Solvable potentials from below for a Hulthén potential with exponential terms

A particle in three dimensions has H = −∇² + V with V = −16/(e^r − 1) + 4e^(−r) (ħ²/2m = 1). E₀ < E₁ < … are its levels among s states. Bound the first levels from below, each by its own solvable potential, and enclose the spacing E₁ − E₀.

Bounds are rounded outwards (lower ones down, upper ones up). Percentages and bounds on E₁ − E₀ come from the rounded numbers as printed.

On u = rψ, with u(0) = 0, H acts as −u″ + Vu. Put z = 1 − e^(−r) ∈ (0, 1), so that z′ = 1 − z and V = −16/z + 20 − 4z.

By the min–max principle, V ≥ V₀ + C everywhere puts each level at least C above the matching level of V₀. The best V₀ can differ for each n.

Level n = 0. The Hulthén potential V₀ = −16/z has levels eₙ = −(16 + (n + 1)²)²/(2n + 2)² while (n + 1)² < 16, and a continuum from −16. Since
  V − V₀ − 16 = 4 − 4z = 4(1 − z) ≥ 0
min–max gives E₀ ≥ −289/4 + 16 = −225/4.

Level n = 1. With the same comparison to V₀ = −16/z, min–max gives E₁ ≥ −25 + 16 = −9.

Level n = 2. With the same comparison to V₀ = −16/z, min–max gives E₂ ≥ −625/36 + 16 = −49/36.

Upper bounds. The eigenvalues of H on any two-dimensional subspace, its Ritz values, lie above E₀ and E₁ in turn. Take φ = z e^(−3r) and the orthogonal χ = (z − 1/3)φ. Matrix elements are taken as (g, Hh) = ∫(g′h′ + Vgh). Averaging over the normalized φ², ⟨zⁿ⁺¹⟩/⟨zⁿ⟩ = (n + 3)/(n + 9), so ⟨1/z²⟩ = 28, ⟨1/z⟩ = 4, ⟨z⟩ = 1/3, ⟨z²⟩ = 2/15 and ⟨z³⟩ = 2/33. Then
  (φ, Hφ) = ⟨1/z² − 24/z + 36 − 4z⟩ = 28 − 96 + 36 − 4/3 = −100/3
  (φ, Hχ) = ⟨−1/(3z²) + 10/z − 41 + 124z/3 − 4z²⟩ = −28/3 + 40 − 41 + 124/9 − 8/15 = 131/45
  (χ, Hχ) = ⟨1/(9z²) − 4/z + 82/3 − 568z/9 + 143z²/3 − 4z³⟩ = 28/9 − 16 + 82/3 − 568/27 + 286/45 − 8/33 = −712/1485
  ‖χ‖² = ⟨1/9 − 2z/3 + z²⟩ = 1/9 − 2/9 + 2/15 = 1/45
The Ritz values solve (E + 100/3)(E + 712/33) = 17161/45, so E₀ ≤ −302/11 − √((194/33)² + 17161/45) < −47.8 and E₁ ≤ −302/11 + √((194/33)² + 17161/45) < −7.0.

So −56.3 ≤ E₀ ≤ −47.8 and −9.0 ≤ E₁ ≤ −7.0, which gives 38.8 ≤ E₁ − E₀ ≤ 49.3. Numerically (not certified) the levels are −52.92, −7.09 and −0.71, so the lower bounds −56.3, −9.0 and −1.4 miss by 7.4%, 4.2% and 1.5% of the first spacing.